Chiral Rabi model with a cross-Kerr term: lowest level of a sector

A doublet (σz = ±1, σ₊ = σ₋† = |↑⟩⟨↓|) couples to untruncated oscillators a and b. In units of a's quantum,
H = a†a + b†b + 1.5σz + 0.05a†a b†b + (aσ₊ + a†σ₋) + (b†σ₊ + bσ₋).
Enclose the lowest energy E among the states that H connects to |0,0,↑⟩ (no quanta in a, none in b).

Bounds are rounded outwards (lower ones down, upper ones up). Gaps, misses and percentage errors come from the printed numbers.

bσ₋ annihilates |0,0,↑⟩, and a†σ₋ and b†σ₊ alternately generate |0,0,↑⟩, |1,0,↓⟩, |1,1,↑⟩, |2,1,↓⟩, |2,2,↑⟩, …. In this chain d(n) = ⟨n|H|n⟩ and β(n) = ⟨n−1|H|n⟩², counting sites from 0.
|j,j,↑⟩: d(2j) = j + j + 1.5 + 0.05j² = 0.05j² + 2j + 1.5, β(2j) = j.
|j+1,j,↓⟩: d(2j+1) = (j+1) + j − 1.5 + 0.05j(j+1) = 0.05j² + 2.05j − 0.5, β(2j+1) = j+1.
Thus d = 1.5, −0.5, 3.55, 1.6, 5.7, 3.8, 7.95, 6.1, … and β = 0, 1, 1, 2, 2, 3, 3, 4, ….

For any weight q > 0, a link can lower the energy by at most qψ(n)² + (β/q)ψ(n−1)², by a completed square. So H ≥ diag R, with R(n) = d(n) − q(n) − β(n+1)/q(n+1) and q(0) = 0. The weights q(2j) = 2j and q(2j+1) = 0.4(j+1) give
R(2j) = 0.05j² + 2j + 1.5 − 2j − 2.5 = 0.05j² − 1,
R(2j+1) = 0.05j² + 2.05j − 0.5 − 0.4(j+1) − 0.5 = 0.05j² + 1.65j − 1.4.
So R = −1, −1.4, −0.95, 0.3, −0.8, … and E ≥ R(1) = −1.4.

Now keep sites 0 to 5 exact. For the tail, q(2j) = 2.5j and q(2j+1) = j+1 give
R(2j) = 0.05j² + 2j + 1.5 − 2.5j − 1 = 0.05j² − 0.5j + 0.5,
R(2j+1) = 0.05j² + 2.05j − 0.5 − (j+1) − 0.4 = 0.05j² + 1.05j − 1.9.
Beyond site 5, R(n) ≥ R(10) = −0.75 ≥ x = −1.14, so there the pivots of H − x, eliminated inwards by p(n) = d(n) − x − β(n+1)/p(n+1), are at least q(n). From q(6) = 7.5, rounding down:
p(5): 4.94 − 3/7.5 → 4.54
p(4): 6.84 − 3/4.54 → 6.179
p(3): 2.74 − 2/6.179 → 2.416
p(2): 4.69 − 2/2.416 → 3.862
p(1): 0.64 − 1/3.862 → 0.381
p(0): 2.64 − 1/0.381 → 0.015
All are positive, so E ≥ −1.14. The state ψ = (19, −50, 13, −8, 2, −1) has Σψ² = 3099 and Σdψ² = 541.5 − 1250 + 599.95 + 102.4 + 22.8 + 3.8 = 20.45, and the links subtract 2(950√1 + 650√1 + 104√2 + 16√2 + 2√3) ≥ 3546.3, so ⟨H⟩ ≤ (20.45 − 3546.3)/3099 ≤ −1.137.

The coupling lowers the level by S = d(1) − E ≈ 0.638. Each row is a separate certificate, whose pivots keep more digits than the worked ones.
last site kept | lower (pivots) | upper (chain cut there) | gap/S | time
1 | −1.27 | −0.91 | 0.56 | 3 ms
2 | −1.149 | −1.099 | 0.078 | 3 ms
3 | −1.1397 | −1.1329 | 0.011 | 4 ms
5 | −1.138139 | −1.138086 | 8.3e-5 | 3 ms
6 | −1.1381344 | −1.1381287 | 8.9e-6 | 3 ms
8 | −1.138131851 | −1.138131833 | 2.8e-8 | 4 ms

The bound −1.4 misses by 41% of S, of which 40% is ⟨R⟩ − R(1) and 60% the dropped squares. Uncertified, ⟨a†a⟩ ≈ 0.904, ⟨b†b⟩ ≈ 0.0752 and ⟨σz⟩ ≈ −0.657.

Second-order perturbation theory about site 1 gives −0.5 − 1/2 − 1/4.05 ≈ −1.247, which is too low by 17% of S.

With the couplings scaled by λ, new round weights, and the miss and S taken from each row's upper bound:
λ | bound from the least R | E | its miss/S
0.25 | −0.5813 | [−0.5461, −0.5460] | 77%
0.5 | −0.7500 | [−0.6774, −0.6773] | 41%
1.5 | −2.250 | [−1.798, −1.797] | 35%
2 | −3.350 | [−2.637, −2.636] | 33%
3 | −5.700 | [−4.908, −4.907] | 18%